Zero-point energy of ⁸⁰Se¹⁶O⁻ from local energies

The ²Π state of ⁸⁰Se¹⁶O⁻, not rotating and with electron spin ignored, is modelled in cm⁻¹ on the whole line by

H = −4.566 d²/dx² + V, V = 30120y² + 900y³ + 2800y⁴, y = 1 − e⁻ˣ < 1.

Here x = 1.9(r − 1.734) for a bond length r in Å, and the reduced mass 13.327 u gives the kinetic coefficient K = 4.566. V was fitted to B3LYP/def2-TZVPPD energies from 1.53 to 2.07 Å (rms error 3 cm⁻¹ about its unrounded minimum) and made to keep a single well outside that range; the rounded numbers define H.

Enclose the lowest eigenvalue E₀, and test the spectroscopic formulas for ⁸⁰Se¹⁶O⁻ against it. All claims are about this model, not about experiment.

Bounds, including any figure marked "at least", are rounded outwards (lower ones down, upper ones up). Slacks and percentages come from the printed numbers.

Expanding, V = 30120(x² − 0.9701x³ + 0.6315x⁴ + …). Perturbation theory then gives levels Y₀₀ + ωₑ(v + ½) − ωₑxₑ(v + ½)², with ωₑ = 2√(4.566·30120) = 741.69514, ωₑxₑ = 3.73230 and Dunham's constant Y₀₀ = 0.14123.

A Morse curve D(y − η)² has levels (2v + 1)√(KD)(1 − η) − K(v + ½)². With D = 30087 and η = −0.000106, V minus that curve is about −0.0003381 − 6.378y + 33y² + 900y³ + 2800y⁴, which is at least −0.15 (lowest at y = 0.036). So

E₀ ≥ √(4.566·30087)·1.000106 − 4.566/4 − 0.15 ≥ 369.39.

For A = d/dx + W(y), H = K A†A + U with U = V − KW² + K(1 − y)dW/dy, so E₀ ≥ min U. A linear W repeats the Morse comparison. A term wy² in W would cancel the 900y³ at w ≈ 1.21, and keeps U bounded below for |w| < √(2800/4.566) = 24.8. Take

W = −0.4851 + 81.26y + 1.21y²,
U ≈ 369.959 − 0.007068y − 35.84y² + 2.1y³ + 2793y⁴.

U has minima 369.843 at y = −0.080 and 369.844 at y = 0.080, so E₀ ≥ 369.84. That removes 68% of the Morse bound's slack. It is still 0.21 under the best upper bound below, 370.0540217. In an uncertified grid solution the discarded K⟨A†A⟩ accounts for 0.00033 cm⁻¹, and the rest is the mean of U above the bound.

From above, take φ = exp(−80.92x − 81.4e⁻ˣ). Integrating by parts, 162.8⟨yⁿ⁺¹⟩ = (0.96 − n)⟨yⁿ⟩ + n⟨yⁿ⁻¹⟩, so ⟨y⟩ = 0.005897, ⟨y²⟩ = 0.00614105730, ⟨y³⟩ = 3.3212×10⁻⁵ and ⟨y⁴⟩ = 0.000112748. The kinetic energy is 4.566·80.92/2, and

E₀ ≤ ⟨H⟩ ≈ 184.740360 + 184.968646 + 0.029891 + 0.315695, at most 370.05460.

The local energy Hφ/φ ≈ 370.62 − 14.87y − 134.1y² + 900y³ + 2800y⁴ has variance σ² = 1.2439. Also V ≥ 30100(y + 0.0002)² − 1, which puts E₁ above 1101. Temple's inequality, E₀ ≥ ⟨H⟩ − σ²/(E₁ − ⟨H⟩), then lowers ⟨H⟩ by 1.2439/(1101 − 370.05460) ≈ 0.001702, to E₀ ≥ 370.05288.

Now multiply φ by a polynomial F(y). Any positive ψ gives Barta's bound E₀ ≥ min Hψ/ψ, which is the factorization with W = −ψ′/ψ; a linear program chooses F for it. Temple's bound uses the F of lowest energy (Ritz's). Each slack is the distance below 370.0540217, relative to the anharmonic shift |E₀ − ωₑ/2| = 0.794.

degree ≤ | Barta | slack | Temple | slack | Ritz (upper) | time
0 | 361.37 | 1090% | 370.05288 | 0.14% | 370.05460 | 200 ms
2 | 369.54 | 65% | 370.05313 | 0.11% | 370.05448 | 300 ms
4 | 369.78 | 35% | 370.054008 | 0.0017% | 370.0540250 | 500 ms
6 | 370.040 | 1.8% | 370.0540216 | 1.3×10⁻⁵% | 370.0540217 | 700 ms
8 | 370.05358 | 0.056% | 370.0540216 | 1.3×10⁻⁵% | 370.0540217 | 1.4 s

Barta's certificate for degree ≤ 6 is F = 1 + 0.005712y + 0.06347y² − 0.348y³ − 1.209y⁴ − 0.755y⁵ + 1.25y⁶. Its local energy dips to 370.0420 at y = −0.158, 370.0409 at y = −0.017 and 370.0409 at y = 0.115, while φ has an rms width of 0.078 in y. Sturm's theorem shows that neither F nor (H − 370.04)(Fφ)/φ has a root with y ≤ 1.

Barta's bound passes Temple's for φ alone at degree 8. For ⁸⁰Se¹⁶O⁻ the best enclosure is 370.0540216 ≤ E₀ ≤ 370.0540217 cm⁻¹. Hence ωₑ/2 = 370.848 is too high by at least 0.79, ωₑ/2 − ωₑxₑ/4 = 369.914 is too low by at least 0.13 and ωₑ/2 − ωₑxₑ/4 + Y₀₀ = 370.05573 is too high by at least 0.0017.

Gaps and ratios use the printed bounds unless stated. Intermediate decimals and uncertified values are each rounded from full precision, but the tested formulas use the printed constants. The final lower bound is the table's at degree 6, and the worked certificates are lower rungs.